Lehmann's bounds on two ¹A₁ levels of two electrons on charges 3/2, 1/2 and 1/2 (equilateral triangle, R = 3 bohr)

Two electrons move in the continuum around fixed point charges: X(1), X(2) and X(3) form an equilateral triangle of side R, where R = 3. In atomic units Ĥ = h₁ + h₂ + 1/r₁₂, with h = −∇²/2 − (3/2)/r_X(1) − (1/2)/r_X(2) − (1/2)/r_X(3). Energies omit the Coulomb energy among the centres, (1/4)/3 + 2·(3/4)/3 ≈ 0.583. The point group is C2v, with X(1) at (0, 0, 1.04), X(2) at (0, 1.50, −1.56) and X(3) at (0, −1.50, −1.56). In the sector ¹A₁ (totally symmetric), the levels are E₀ ≤ E₁ ≤ …, with each multiplet counted once. Enclose the lowest few together.

Energy bounds are rounded outwards (lower ones and ρ down, upper ones up), and certified gaps are rounded up. The height above E₀ and its percentage come from the printed bounds.

The states of h below −0.145 are counted by the eigenvalues above 1 of its Birman–Schwinger kernel. Expanding that in 1518 Sturmians, with a bound on the rest, shows that eigenvalue number 31 is at most 0.961, so there are only 30: 13×a₁ + 7×b₂ + 7×b₁ + 3×a₂. Gaussian orbitals |i⟩ approximate those, and 5×a₁ + 2×b₂ + 2×b₁ + a₂ more allow for correlation. Bounds on their residuals prove h ≥ Σ eᵢ|i⟩⟨i| − 0.145(1 − P), where P projects on all 40. These are the main ones used below, with their radius about the centre of charge, their mean inverse distance from each kind of centre (which shows where they sit) and their e:

orbital | √⟨r²⟩ | ⟨1/r_X(1)⟩ | ⟨1/r_X(2)⟩ | e
1a₁ | 1.50 | 1.49 | 0.34 | −1.4638
2a₁ | 2.54 | 0.45 | 0.55 | −0.7581
3a₁ | 4.0 | 0.42 | 0.22 | −0.4903
4a₁ | 4.5 | 0.30 | 0.30 | −0.3708
5a₁ | 5.6 | 0.24 | 0.24 | −0.3283
6a₁ | 4.9 | 0.24 | 0.24 | −0.3219
7a₁ | 7.9 | 0.21 | 0.14 | −0.2504

Without repulsion a configuration has its bare energy, the sum of its e. A state with an electron outside P is only known to lie above −1.4638 − 0.145 = −1.6088, a ceiling on every bound from these orbitals. Bazley's projection restores part of the repulsion: by Cauchy–Schwarz, 1/r₁₂ is at least the operator that is (Q r₁₂ Q)⁻¹ on a set Q of configurations and 0 elsewhere, so that replacement lowers every level.

Alone in Q, a configuration is lifted by 1/⟨r₁₂⟩, which is less than its true ⟨1/r₁₂⟩, while the others stay at their bare energies. The lowest few are:

sector | configuration | bare | ⟨r₁₂⟩ | bare + 1/⟨r₁₂⟩ | ⟨1/r₁₂⟩
¹A₁ | (1a₁)² | −1.4638 − 1.4638 = −2.9276 | 1.475 | −2.25 | 0.929
¹A₁ | 1a₁ 2a₁ | −1.4638 − 0.7581 = −2.2219 | 2.965 | −1.88 | 0.454
¹A₁ | 1a₁ 3a₁ | −1.4638 − 0.4903 = −1.9541 | 3.469 | −1.67 | 0.403
¹A₁ | 1a₁ 4a₁ | −1.4638 − 0.3708 = −1.8346 | 4.652 | −1.62 | 0.301
¹A₁ | 1a₁ 5a₁ | −1.4638 − 0.3283 = −1.7921 | 5.487 | −1.61 | 0.232
¹A₁ | 1a₁ 6a₁ | −1.4638 − 0.3219 = −1.7857 | 4.863 | −1.58 | 0.242
¹A₁ | 1a₁ 7a₁ | −1.4638 − 0.2504 = −1.7142 | 7.035 | −1.57 | 0.202

That projection supplies a ρ ≤ Eₙ. Take the lowest n Ritz functions ψ of K correlated Gaussians, with upper bounds λ and residuals r = (Ĥ − λ)ψ. If their matrix of (Ĥ − x)(Ĥ − ρ) has k negative eigenvalues, then at least k levels lie between x and ρ, so Eₙ₋ₖ > x. That is Lehmann's bound. Even with half its kinetic energy, h is certified to stay above −2.8. So with T the electrons' kinetic energy and any s > 0, Ĥ + c ≥ (T + s)/2 for c = 5.6 + s/2. Dividing the product by Ĥ + c gives a weighted bound, in which (ρ + c)μ takes the place of ‖r‖² when x is near λ, for a certified μ ≥ 2⟨r|(T + s)⁻¹|r⟩. For comparison, "one by one" estimates the gap from applying that to single functions from the top down, each taking as its ρ the better of the result for the level above and Bazley's bound on it.

¹A₁ has 18·19/2 (a₁⊗a₁) + 9·10/2 (b₂⊗b₂) + 9·10/2 (b₁⊗b₁) + 4·5/2 (a₂⊗a₂) = 271 configurations. With Q made from the lowest orbitals:

orbitals | size of Q | E₀ ≥ | E₁ ≥ | E₂ ≥
1 | 1 | −2.2495 | −2.2219 | −1.9541
2 | 3 | −2.2469 | −1.9541 | −1.8573
3 | 4 | −2.2458 | −1.9541 | −1.8565
4 | 5 | −2.2446 | −1.9541 | −1.8564
6 | 10 | −2.2363 | −1.8551 | −1.8346
9 | 21 | −2.2340 | −1.8516 | −1.7857
13 | 34 | −2.2330 | −1.8513 | −1.7142
30 | 153 | −2.2288 | −1.8491 | −1.6607
35 | 202 | −2.2209 | −1.8432 | −1.6601
40 | 271 | −2.1929 | −1.8337 | −1.6560

Take n = 2, ρ = −1.656, s = 2 and c = 6.6. In brackets is each Ritz value's gap to its weighted lower bound, with both rounded outwards:

K | λ₀ | λ₁ | seconds
8 | −2.140 (0.568) | −1.796 (0.633) | 0.5
16 | −2.154 (0.066) | −1.811 (0.340) | 1.0
32 | −2.156 (0.015) | −1.817 (0.052) | 2.2
64 | −2.1573 (0.0016) | −1.8181 (0.0066) | 6.9
128 | −2.15736 (0.00016) | −1.81828 (0.00068) | 22
256 | −2.157367 (0.000023) | −1.818291 (0.000095) | 82

At K = 256, the certified gaps compare with the estimates from the matrix's diagonal alone:

level | ‖r‖²/(ρ − λ) | unweighted gap | μ(ρ + c)/(ρ − λ) | weighted gap | one by one
E₀ | 0.0278/0.501367 ≈ 0.055 | 0.058 | 2.25×10⁻⁶·4.944/0.501367 ≈ 2.2×10⁻⁵ | 0.000023 | 3.2×10⁻⁵
E₁ | 0.0255/0.162291 ≈ 0.16 | 0.16 | 3.06×10⁻⁶·4.944/0.162291 ≈ 9.3×10⁻⁵ | 0.000095 | 9.3×10⁻⁵

level | leading configurations (uncertified) | best enclosure | height above E₀
E₀ | (1a₁)² 82%, 1a₁ 2a₁ 11% | [−2.157390, −2.157367] | —
E₁ | 1a₁ 2a₁ 72%, 1a₁ 4a₁ 12% | [−1.818386, −1.818291] | [0.338981, 0.339099] (±0.017%)